Ground-state phase diagram of the Ising model on the bcc lattice

The infinite bcc lattice consists of the integer points (x, y, z) with all three coordinates even or all odd, with metric R² = x² + y² + z². Each site has a spin σ = ±1, and H = Σ J σᵢσⱼ, counting each pair once, with couplings labelled by symmetry class.

class | R² | example | pairs per site
1 | 3 | (0,0,0) to (1,1,1) | 4
2 | 4 | (0,0,0) to (2,0,0) | 3
5 | 12 | (0,0,0) to (2,2,2) | 4

Bound the ground-state energy per site, E₀, for all real J₁, J₂ and J₅.

With spatial averages C = ⟨σᵢσⱼ⟩, the energy per site is E = 4J₁C₁ + 3J₂C₂ + 4J₅C₅. An inequality that holds in every state of a small cluster can be averaged over all the cluster's symmetry images. That makes it a linear constraint on these moments in any configuration, periodic or not. Below, a, b, c, … are the values on a cluster's sites, in order, and brackets give the classes of their pairs.

On the straight row a (0,0,0), b (1,1,1), c (2,2,2) [ab, bc in class 1; ac in 5], ⟨(a−b+c)²⟩ = 3 − 4C₁ + 2C₅ ≥ 1, as the sum is odd, so L₁ = 1 − 2C₁ + C₅ ≥ 0.
On the sites of L₁, (a+b+c)² ≥ 1 gives L₂ = 1 + 2C₁ + C₅ ≥ 0.
On the tetrahedron a (2,2,0), b (2,0,0), c (0,0,0), d (0,0,2) [ab, bc, cd in 2; da in 5], one of a = b, b = c, c = d, d ≠ a must fail. Their failure rates obey 3(1 − C₂)/2 + (1 + C₅)/2 ≥ 1, or L₃ = 2 − 3C₂ + C₅ ≥ 0.
On a (1,1,−1), b (0,0,0), c (2,0,0), d (0,2,0), e (2,2,0), f (1,−1,1), g (1,1,1), k (0,0,2), l (2,0,2), add these lines, whose means follow the arrows:
  −2(dg + eg + gk + gl) − 4(ab + ac + ad + ae + bf + bg + cf + cg + fk + fl) → −48C₁
  6(de + kl) + 4(ag + bc + fg) + 3(bd + bk + ce + cl) → 36C₂
  −6(dl + ek) → −12C₅
  4af + be + bl + cd + ck − 4(dk + el) → 0, in a further class 3, with R² = 8
Over 2⁹ states the least sum is −24, so L₄ = 2 − 4C₁ + 3C₂ − C₅ ≥ 0.
On the sites of L₄, add:
  4(ab + ac + ad + ae + bf + bg + cf + cg + fk + fl) + 2(dg + eg + gk + gl) → 48C₁
  6(de + kl) + 4(ag + bc + fg) + 3(bd + bk + ce + cl) → 36C₂
  −6(dl + ek) → −12C₅
  4af + be + bl + cd + ck − 4(dk + el) → 0, in class 3
Over 2⁹ states the least sum is −24, so L₅ = 2 + 4C₁ + 3C₂ − C₅ ≥ 0.

These, with the obvious 1 − C₅ ≥ 0, enclose a polytope with 5 vertices. As E is linear, its least value at a vertex bounds E₀ from below.

vertex | k with Lₖ = 0 | C₁ | C₂ | C₅ | E
I | 1, 3, 4 | 1 | 1 | 1 | 4J₁ + 3J₂ + 4J₅
II | 4, 5 | 0 | −1/3 | 1 | 4J₅ − J₂
III | 2, 3, 5 | −1 | 1 | 1 | 3J₂ + 4J₅ − 4J₁
IV | 1, 2, 3 | 0 | 1/3 | −1 | J₂ − 4J₅
V | 1, 2, 4, 5 | 0 | −1 | −1 | −3J₂ − 4J₅

Periodic structures realize these:
I: σ = +1 everywhere.
II: σ = −1 only where x − z ≡ 0 mod 4 (2-site cell).
III: σ = −1 only where x ≡ 0 mod 2 (2-site cell, B2 order).
IV: σ = −1 only where z ≡ 0, 1 mod 4 (4-site cell, B11 order).
V: σ = −1 only where x + y + z ≡ 0, 1 mod 4 (4-site cell, B32 order).

As all 5 are realized, the bound is always exact. A realized vertex is a ground state wherever no adjacent vertex (in brackets) is lower:
I: J₁ + J₂ ≤ 0 (II), J₁ ≤ 0 (III), 2J₁ + J₂ + 4J₅ ≤ 0 (IV), 2J₁ + 3J₂ + 4J₅ ≤ 0 (V).
II: J₁ + J₂ ≥ 0 (I), J₂ ≥ J₁ (III), J₂ + 4J₅ ≤ 0 (V).
III: J₁ ≥ 0 (I), J₁ ≥ J₂ (II), 2J₁ ≥ J₂ + 4J₅ (IV), 2J₁ ≥ 3J₂ + 4J₅ (V).
IV: 2J₁ + J₂ + 4J₅ ≥ 0 (I), J₂ + 4J₅ ≥ 2J₁ (III), J₂ ≤ 0 (V).
V: 2J₁ + 3J₂ + 4J₅ ≥ 0 (I), J₂ + 4J₅ ≥ 0 (II), 3J₂ + 4J₅ ≥ 2J₁ (III), J₂ ≥ 0 (IV).

The last table starts from the box in which each moment has its own range, and admits the Lₖ by cluster size. It counts the region's vertices and those that a structure realizes. The searches whose results were kept took 1 s.

inequalities | vertices | realized | relative volume
none | 8 | 2 | 4.50
up to 3 sites | 6 | 3 | 2.25
up to 4 sites | 6 | 4 | 2.00
up to 9 sites | 5 | 5 | 1.00